Temple's inequality by Wick ordering in two dimensions

(a) A particle in two dimensions has H = −∇² + V with V = x⁴/4 + y⁴/10 − xy²/5 + 4x² (ħ²/2m = 1). E₀ is its lowest energy. Enclose E₀ from the mean and variance of H in a Gaussian.
(b) As in (a), with V = x⁴/4 + y⁴/10 − xy²/2 + 4x².

Bounds are rounded outwards (lower ones down, upper ones up), and energy variances are rounded up. Gaps and percentages come from the rounded numbers as printed.

(a) The ground state is unchanged by every reversal of coordinates that keeps V; let E₁ be the next such level. With V₀ = 4x² + 4y²/9,
  V − V₀ = (1/4)(x² − 1)² + (1/10)(y² − x − 20/9)² + (2/5)(x − 5/9)² − 281/324
V₀'s first such excited state is the one that grows as y² times its Gaussian, at 2 + 2/3 + 4/3 + 4/3 = 16/3, so E₁ ≥ 16/3 − 281/324 > 22/5 = ρ. If E₁ ≥ ρ, then (H − E₀)(H − ρ) ≥ 0, so a state of mean energy η < ρ and variance σ² gives Temple's bounds η − σ²/(ρ − η) ≤ E₀ ≤ η.

If a Gaussian φ² gives x the variance α, the Wick powers :x²: = x² − α, :x³: = x³ − 3αx and :x⁴: = x⁴ − 6αx² + 3α² are orthogonal, with ⟨(:xⁿ:)²⟩ = n!αⁿ. Mixed powers are their products. In them, the constant term of Hφ/φ is η and the rest gives σ².

Take φ = e^(−x² − y²/2), with variances (1/4, 1/2). Then
  Hφ/φ = x⁴/4 + y⁴/10 − xy²/5 − y² + 3
    = (1/4):x⁴: + (1/10):y⁴: − (1/5):xy²: + (3/8):x²: − (7/10):y²: − (1/10):x: + 839/320
  σ² = (1/4)²(3/32) + (1/10)²(3/2) + (1/5)²(1/8) + (3/8)²(1/8) + (7/10)²(1/2) + (1/10)²(1/4) ≤ 0.291
with 84% of that from :y²:. So η = 839/320 and E₀ ≥ 839/320 − 0.291/(22/5 − 839/320) > 2.458.

Take φ = e^(−21x²/20 − 7y²/20), with variances (5/21, 5/7). Then
  Hφ/φ = x⁴/4 + y⁴/10 − xy²/5 − 41x²/100 − 49y²/100 + 14/5
    = (1/4):x⁴: + (1/10):y⁴: − (1/5):xy²: − (37/700):x²: − (43/700):y²: − (1/7):x: + 2497/980
  σ² = (1/4)²(5000/64827) + (1/10)²(15000/2401) + (1/5)²(250/1029) + (37/700)²(50/441) + (43/700)²(50/49) + (1/7)²(5/21) ≤ 0.0861
with 73% of that from :y⁴:. So η = 2497/980 and E₀ ≥ 2497/980 − 0.0861/(22/5 − 2497/980) > 2.501.

So 2.501 ≤ E₀ ≤ 2.548, a gap of 1.9% of the zero-point energy. Numerically (uncertified) E₀ ≈ 2.5340. On the same scale the lower bounds 2.458 and 2.501 miss it by 3.0% and 1.3%, and the upper bounds 2.622 and 2.548 by 3.5% and 0.55%.

(b) With V₀ = 25x²/9 + 4y²/9,
  V − V₀ = (1/4)(x² − 1/18)² + (1/10)(y² − 5x/2 − 20/9)² + (5/8)(x − 8/9)² − 427/432
V₀'s first such excited state is the one that grows as y² times its Gaussian, at 5/3 + 2/3 + 4/3 + 4/3 = 5, so E₁ ≥ 5 − 427/432 > 4 = ρ.

Take φ = e^(−x² − y²/2), with variances (1/4, 1/2). Then
  Hφ/φ = x⁴/4 + y⁴/10 − xy²/2 − y² + 3
    = (1/4):x⁴: + (1/10):y⁴: − (1/2):xy²: + (3/8):x²: − (7/10):y²: − (1/4):x: + 839/320
  σ² = (1/4)²(3/32) + (1/10)²(3/2) + (1/2)²(1/8) + (3/8)²(1/8) + (7/10)²(1/2) + (1/4)²(1/4) ≤ 0.331
with 74% of that from :y²:. So η = 839/320 and E₀ ≥ 839/320 − 0.331/(4 − 839/320) > 2.381.

Take φ = e^(−x² − 3y²/8), with variances (1/4, 2/3). Then
  Hφ/φ = x⁴/4 + y⁴/10 − xy²/2 − 9y²/16 + 11/4
    = (1/4):x⁴: + (1/10):y⁴: − (1/2):xy²: + (3/8):x²: − (13/80):y²: − (1/3):x: + 2453/960
  σ² = (1/4)²(3/32) + (1/10)²(128/27) + (1/2)²(2/9) + (3/8)²(1/8) + (13/80)²(8/9) + (1/3)²(1/4) ≤ 0.178
with 31% of that from :xy²:. So η = 2453/960 and E₀ ≥ 2453/960 − 0.178/(4 − 2453/960) > 2.432.

So 2.432 ≤ E₀ ≤ 2.556, a gap of 4.9% of the zero-point energy. Numerically (uncertified) E₀ ≈ 2.5186. On the same scale the lower bounds 2.381 and 2.432 miss it by 5.5% and 3.4%, and the upper bounds 2.622 and 2.556 by 4.1% and 1.5%.